The magnetization curve of a spin-(½, 1) Heisenberg strip with two sites, one triangle and five squares per cell

Each cell n ∈ ℤ has spins aₙ and bₙ of lengths ½ and 1 (ħ = 1), and

H = H₀ − h Sᶻ_total, with H₀ = Σₙ [aₙ·aₙ₊₁ + aₙ·bₙ₊₁ + bₙ·aₙ₊₂ + aₙ·aₙ₊₂ + bₙ·bₙ₊₁].

Bound M, the ground state's Sᶻ per cell, for h ≥ 0.

Bounds on energies, M and h are rounded outwards (lower ones down, upper ones up). Widths come from the printed bounds.

Let e(h) be the ground-state energy per cell. At h = 4.5, the translates of

K = 0.5 a₁·a₂ + 0.5 a₂·a₃ + a₁·b₂ + b₁·a₃ + a₁·a₃ + b₁·b₂ − 2 aᶻ₁ − 0.5 aᶻ₂ − 2 aᶻ₃ − 2.25 bᶻ₁ − 2.25 bᶻ₂

add up to H. The lowest sectors of K begin at −4.769 for total Sᶻ = ½ (18 states), −5.139 for 3/2 (12), −(9 + √2)/2 ≈ −5.2071 for 5/2 (5) and −4.25 for 7/2 (1). So e(4.5) ≥ −5.208.

Below, L ≤ e comes in the same way from clusters of up to seven spins, with the best added operator that cancels between translates. These are separate certificates, which are not printed, and L(4.5) = −4.73 improves on the bound from K. A matrix-product state with ⟨H₀⟩ ≤ ε and magnetization m (both rounded safely) gives e ≤ U = ε − hm, rounded up. Reversing all spins shows that M ≥ 0 for h > 0. A ground state at h is a trial state at h′, so (h′ − h)M ≤ U(h) − L(h′), and the best h′ on each side gives the last column. A cluster certificate proves M = 1.5 for h > 6.001.

h | ε | m | U | L | proved M
0 | −2.387 | 0 | −2.387 | −2.682 | within ±0.31
0.5 | −2.369 | 0.0601 | −2.399 | −2.702 | 0 to 0.41
1 | −2.2902 | 0.1666 | −2.4568 | −2.755 | 0 to 0.50
1.5 | −2.1421 | 0.2816 | −2.5645 | −2.852 | 0 to 0.63
2 | −1.931 | 0.4019 | −2.7348 | −3.001 | 0.02 to 0.74
2.5 | −1.6261 | 0.5373 | −2.9693 | −3.204 | 0.14 to 0.87
3 | −1.2274 | 0.6825 | −3.2749 | −3.499 | 0.28 to 0.98
3.5 | −0.7383 | 0.8333 | −3.6548 | −3.835 | 0.45 to 1.08
4 | −0.2952 | 0.9489 | −4.0908 | −4.265 | 0.59 to 1.19
4.5 | 0.271 | 1.0821 | −4.5984 | −4.73 | 0.76 to 1.27
5 | 0.8687 | 1.208 | −5.1713 | −5.275 | 0.90 to 1.33
5.5 | 1.4838 | 1.3253 | −5.8053 | −5.887 | 1.07 to 1.39
6 | 2.50001 | 1.5 | −6.49999 | −6.50001 | 1.22 to 1.5
6.5 | 2.5 | 1.5 | −7.25 | −7.25 | 1.5

The trial magnetization rises at every step of this grid until it saturates.

At h = 3, the rows 1.5 and 4.5 give (−2.852 + 3.2749)/1.5 ≤ M ≤ (−3.2749 + 4.73)/1.5. That interval depends on the cluster (a run of sites in the order a₁, b₁, a₂, …) as follows. The row a₁…a₃ beats the −5.208 of K on the same cluster, because K has only simple weights and no other added operator.

best of up to three clusters of each length, by the sum of both L | L(1.5) | L(4.5) | M(3) | width, as a part of saturation | time
a₁…a₃ | −3.263 | −4.826 | 0.007 to 1.04 | 69% | 0.2 s
a₁…b₃ | −3.092 | −4.783 | 0.12 to 1.01 | 59% | 0.4 s
first table (up to 7 spins) | −2.852 | −4.73 | 0.28 to 0.98 | 47% | 1 s

The rounded table can't prove an exactly flat plateau, but it limits how wide one can be. A state of magnetization M has ⟨H₀⟩ ≥ L + hM for every row of the first table. To be a ground state it must lie at or below every trial energy, which is possible only between the fields listed here for chosen values of M.

M | ⟨H₀⟩ ≥ | lowest h | highest h
0 | −2.682 | 0 | (−1.931 + 2.682)/0.4019 ≤ 1.87
1/2 | −1.954 | (−1.954 + 2.2902)/(0.5 − 0.1666) ≥ 1.00 | (−0.7383 + 1.954)/(0.8333 − 0.5) ≤ 3.65
1 | −0.23 | (−0.23 + 1.2274)/(1 − 0.6825) ≥ 3.14 | (1.4838 + 0.23)/(1.3253 − 1) ≤ 5.27